Bosons with density-assisted hopping on the two-leg ladder at filling 1

Each site of the infinite two-leg ladder holds any number of bosons, n = b†b. A site has 2 leg bonds and 1 rung bond.
H = −Σ_leg K_ij − ½ Σ_rung K_ij + Σ u_i, with K_ij = b_i†b_j + (2/3)b_i†(n_i + n_j)b_j + h.c. and u = 10n(n − 1).
Bound e, the lowest energy per site at mean density ⟨n⟩ = 1.

Bounds and percentage ranges are rounded outwards (lower ends down, upper ends up). Gaps and other percentages come from the printed numbers.

Anderson's bound writes H as a sum of overlapping cluster Hamiltonians h, each at least its lowest level. Single bonds need no chemical potential here. Each h conserves N = Σ n, so small N can be diagonalized (levels at or near the minimum are rounded down, to certified floors). For the tail of large N, h is bounded by a sum of one-site floors, since K_ij ≤ κ_i + κ_j with κ = (1/3)n + (4/3)n².
A leg bond has h = −K₁₂ + 0.4(u₁ + u₂). On |1, 1⟩, |2, 0⟩ (symmetrized) it is [0, −10/3; −10/3, 8]. For N = 0…2 the lowest levels are 0, −1, −1.2069. For whole n the floor is (8/3)n² − (13/3)n ≥ 3n − 14/3 on each end, so h ≥ 3N − 28/3, which is at least −0.3334 from N = 3 on.
A rung bond has 1/2 times the h of a leg bond.
So e ≥ −1.2069 + 1/2 × (−0.6035) ≥ −1.509.

For the star of bonds around a site, let h be 0.67u − 4.25n at the centre, plus the mean of 0.29u − 0.86n − K over its 2 leg neighbours, plus 0.04u + 0.16n − 0.25K for its rung neighbour. For N = 0…6 the lowest levels are 0, −4.39, −5.285, −5.8921, −5.89, −5.437, −4.689, and none is below −3.622 from there to N = 13. For whole n the floor is (151/30)n² − (341/30)n ≥ n − 22/3 on the centre, (47/60)n² − (307/150)n ≥ n − 2.96 on each of 2 tips and (1/15)n² − (97/300)n ≥ n − 197/30 on one tip, so h ≥ N − 19.82, which is at least −5.82 from N = 14 on. The stars add up to H with u replaced by u − 4.95n, so e ≥ 4.95 − 5.8921 ≥ −0.943.

Trial states bound e from above. The best Gutzwiller product of one-site states that was found has probabilities P(0), P(1), … ≈ 0.078, 0.845, 0.075, 0.002, <0.001, … with |⟨b⟩| = 0.63. From its unrounded amplitudes, on-site energy 1.6029 and hopping −1.8378 give e ≤ −0.234. Products of clusters of 2 sites, holding 1/2 of the leg bonds, give −0.367. A pair gas starts from n = 1 everywhere, with energy 0. Exciting a bond to (|2, 0⟩ + |0, 2⟩)/√2 costs Δ = 20, with matrix element τ = 10/3 and 5/3 on leg and rung bonds. Let ψ be the square root of a distribution that excites disjoint bonds with weight y² each, y = 0.15 and 0.075. As ψ ≥ 0 and no off-diagonal element of H is positive, other hops can be dropped, and a bond that is excited with probability w adds at most w(Δ − 2τ/y). The monomer–dimer recursion gives w ≥ 0.020875 and 0.0051362. With 1 and 1/2 bonds per site that adds at most −0.5730, so e ≤ −0.573. Matrix-product states of bond dimension 2, 4, 8 and 12 give −0.391, −0.576, −0.689 and −0.697.

In the table, a cluster's bonds first have equal weights within a class, each with its share of its ends. Then each u, n and bond gets its own weight. The chemical potential is optimized for every entry. Sectors up to the listed N are certified one by one, on symmetric states, which hold the lowest level by Perron–Frobenius. A double star is a bond and every bond that touches it. 'With all neighbours' adds every adjacent site, and all bonds among them. A ball of radius 2 has the sites within two steps of one, and their bonds. An asterisk means that the tail's floor is reached, so a higher N could do better. Gaps from the reweighted bounds to −0.697 are relative to T = 1.59, the size of the hopping energy in the matrix-product state.
clusters | sites | N ≤ | states in the largest sector | e ≥ (equal) | e ≥ (reweighted) | gap | seconds
bonds | 2, 2 | 24 | 13 | −1.509 | −1.509 | 51% | 0.1
stars | 4 | 16 | 525 | −1.004 | −0.940* | 15% | 0.8
4-rings | 4 | 8 | 45 | −1.146 | −1.146 | 28% | 0.06
double stars | 6, 6 | 23 | 49140 | −0.925 | −0.825 | 8.1% | 33
two 4-rings on one bond | 6 | 13 | 2184 | −0.909 | −0.854 | 9.9% | 0.7
bonds with all neighbours | 6, 6 | 17 | 13167 | −0.914 | −0.824 | 8.0% | 7
balls of radius 2 | 8 | 17 | 173547 | −0.839 | −0.773* | 4.8% | 200
4-rings with all neighbours | 8 | 17 | 86526 | −0.838 | −0.772* | 4.7% | 39

For the 4-rings with all neighbours, leaving the weights of n, of u or of the bonds unoptimized gives −0.809, −0.833 or −0.831. With all weights free, also making equivalent sites agree on every P(n) up to n = 4 gives −0.769. Thus −0.769 ≤ e ≤ −0.697, and the Gutzwiller bound is too high by 29% to 34% of T.

With the hopping scaled by s, using reweighted two 4-rings on one bond:
s | e ≥ | Gutzwiller e ≤ | its largest |⟨b⟩|
1/4 | −0.042 | 0.000 | 0
1/2 | −0.181 | 0.000 | 0
3/4 | −0.441 | 0.000 | 0
5/4 | −1.439 | −0.840 | 0.79
As e is concave in s, the true hopping energy at s = 1 is at least (−1.439 + 0.697)/0.25 = −2.968 and at most (−0.697 + 0.181)/0.5 = −1.032.